BHe⁶⁺ at a bond length of 0.5, 3dπ state: a lower bound for an excited state, by cutting at its nodes

An electron moves around two fixed nuclei on the z axis: A, of charge 5, at z = −0.25, and B, of charge 2, at z = 0.25. The boron nucleus is A, not B. The electron's distances are a from A and b from B. In atomic units, without the constant Coulomb energy between A and B,
  H = −∇²/2 + V, with V = −5/a − 2/b.
Use the prolate spheroidal coordinates λ = 2(a + b) and μ = 2(a − b), and let p = λ² − μ², so that λ ≥ 1, −1 ≤ μ ≤ 1 and V = 12μ/p − 28λ/p. The eigenfunctions with angular momentum 1 about the axis can be taken to be (x + iy) times a function of λ times a function of μ. E is the energy of the one with no nodes in λ and one node in μ, named here by its united-atom limit. Numerically, E ≈ −2.75587 (computed). The task is to prove E ≥ −2.76 without a basis set.

With the factor x + iy taken out, 0.125p(H + 2.76) acts as the sum of
  L = −(λ² − 1)∂²/∂λ² − 4λ∂/∂λ + 0.345λ² − 3.5λ and
  M = −(1 − μ²)∂²/∂μ² + 4μ∂/∂μ + 1.5μ − 0.345μ².
Let F be L's eigenvalue with no nodes, and G be M's with one node. If −2.76 is replaced by a higher energy, F + G falls, because p > 0, and it vanishes at E. So the claim is that F + G ≥ 0. Numerically F ≈ −3.8695 and G ≈ 3.8807, so the two lower bounds can afford to lose 0.0112 between them.

To bound an eigenvalue with n nodes, cut the range at any n points. Vanishing there is n conditions, so by the min–max principle the eigenvalue is at least the lowest of the pieces' own lowest eigenvalues, for functions that vanish at the cuts. Nothing is lost if the cuts are at the true nodes. By Barta's inequality, a piece's lowest eigenvalue is at least the infimum of w = Lφ/φ, or Mφ/φ, for any smooth φ that is positive inside it. Take φ to be exp(−S) times a factor that vanishes at the cuts, with separate coefficients in S on each piece. Each round works on one variable, and first tries moving its cuts, if any are free to move. If there are none, or that wins back too little of the loss, it adds a term instead. The terms to try are drawn at random from a short list, with some constants sized from the computed mean of λ. They are judged by the total over the pieces, since moving the cuts can share out a gain. Optimized values are only computed. The losses come from the printed numbers, as does the final percentage, which is rounded up.

λ needs no cut.
On λ ≥ 1, with φ = exp(−αλ),
  w = −α²(λ² − 1) + (4α − 3.5)λ + 0.345λ².
The best choice is α ≈ 0.402, for which inf w ≈ −4.72.

First cut μ at the node of the united atom's spherical harmonic, μ = 0.
On −1 ≤ μ ≤ 0, with φ = −μ exp(−αμ),
  w = 2α(1 − μ²)/μ + 4 − α²(1 − μ²) + (1.5 − 4α)μ − 0.345μ².
The best choice is α ≈ 0.000, for which inf w ≈ 2.16.
On 0 ≤ μ ≤ 1, with φ = μ exp(−αμ),
  w = 2α(1 − μ²)/μ + 4 − α²(1 − μ²) + (1.5 − 4α)μ − 0.345μ².
The best choice is α ≈ 0.092, for which inf w ≈ 4.75.

Round 1. The bounds lose 0.85 on F and 1.7 on G, so work on G. The lowest piece is −1 ≤ μ ≤ 0. A piece's level rises as it shrinks, so adjust the cut numerically, towards equal bounds. Rounded, the new cut is at μ = −0.123, and inf w on the pieces is 3.715 and 3.718.

Round 2. The bounds lose 0.85 on F and 0.17 on G, so work on F. The best S is about 0.4λ, for which w is −2.00, −3.79, −4.55, 10.15 and 108.74 at λ = 1.3, 2.9, 6.1, 14.1 and 29.9. Try another term in S:
  term | inf w
  1/(1 + λ) | −4.100
  ln(1 + λ) | −3.979
  λ² | not tried, as it would send w to −∞ for large λ
Keep ln(1 + λ), so that S = αλ + β ln(1 + λ).

Round 3. The bounds lose 0.11 on F and 0.17 on G, so work on G. An attempt to move the cut gains little. The piece whose bound is furthest below its own computed level is −0.123 ≤ μ ≤ 1, where the best S is about 0.25μ, for which w is 4.02, 3.99, 3.95, 3.86 and 3.77 at μ = −0.1, 0.2, 0.4, 0.7 and 0.9. Try another term in S:
  term | inf w on each piece
  μ⁴ | 3.8308, 3.8528
  μ² | 3.8568, 3.8957
  μ³ | 3.8433, 3.8693
  ln(2 + μ) | 3.8475, 3.8888
Keep μ², which has the highest total, so that S = αμ + βμ².

Round 4. The bounds lose 0.11 on F and 0.024 on G, so work on F. The best S is about 0.5873λ − 1.11 ln(1 + λ), for which w is −3.29, −3.88, −3.92, −3.04 and −0.72 at λ = 1.3, 2.9, 6.1, 14.1 and 29.9. Try another term in S:
  term | inf w
  ln(5 + λ) | −3.8842
  1/λ | −3.9161
  λ³ | not tried, as it would send w to −∞ for large λ
Keep ln(5 + λ), so that S = αλ + β ln(1 + λ) + γ ln(5 + λ).

Round 5. The bounds lose 0.015 on F and 0.024 on G, so work on G. The lowest piece is −1 ≤ μ ≤ −0.123. A piece's level rises as it shrinks, so adjust the cut numerically, towards equal bounds. Rounded, the new cut is at μ = −0.1255, and inf w on the pieces is 3.8799 and 3.8799.

Round 6. The bounds lose 0.015 on F and 0.0008 on G, so work on F. The best S is about 0.56313λ − 1.687 ln(1 + λ) + 1.2 ln(5 + λ), for which w is −3.663, −3.884, −3.882, −3.253 and 6.190 at λ = 1.3, 2.9, 6.1, 14.1 and 29.9. Try another term in S:
  term | inf w
  λ² | not tried, as it would send w to −∞ for large λ
  ln(λ) | −3.8716
  1/λ | −3.8745
  λ³ | not tried, as it would send w to −∞ for large λ
  1/(1 + λ) | −3.8721
Keep ln(λ), so that S = αλ + β ln(1 + λ) + γ ln(5 + λ) + δ ln(λ).

The bounds are now about −3.8716 and 3.8799, whose sum is safely positive. So it is enough to prove F ≥ −3.876 and G ≥ 3.876. On each piece, try subsets of the terms, and keep the fewest that leave room for rounding. Round their coefficients one at a time, optimizing the rest again. With these rounded coefficients, each piece's inequality is one for a polynomial on an interval, and is proved by Bernstein subdivision:
  λ ≥ 1: φ = exp(−S) with S = 0.5817λ − 0.72 ln(1 + λ) + 0.3 ln(5 + λ) − 0.45 ln(λ) gives w ≥ −3.876
  −1 ≤ μ ≤ −0.1255: φ = (−0.1255 − μ) exp(−S) with S = 0.249μ − 0.02μ² gives w ≥ 3.876
  −0.1255 ≤ μ ≤ 1: φ = (0.1255 + μ) exp(−S) with S = 0.251μ − 0.022μ² gives w ≥ 3.876
Hence F + G ≥ 0, and E ≥ −2.76, which is within 0.15% of the computed E.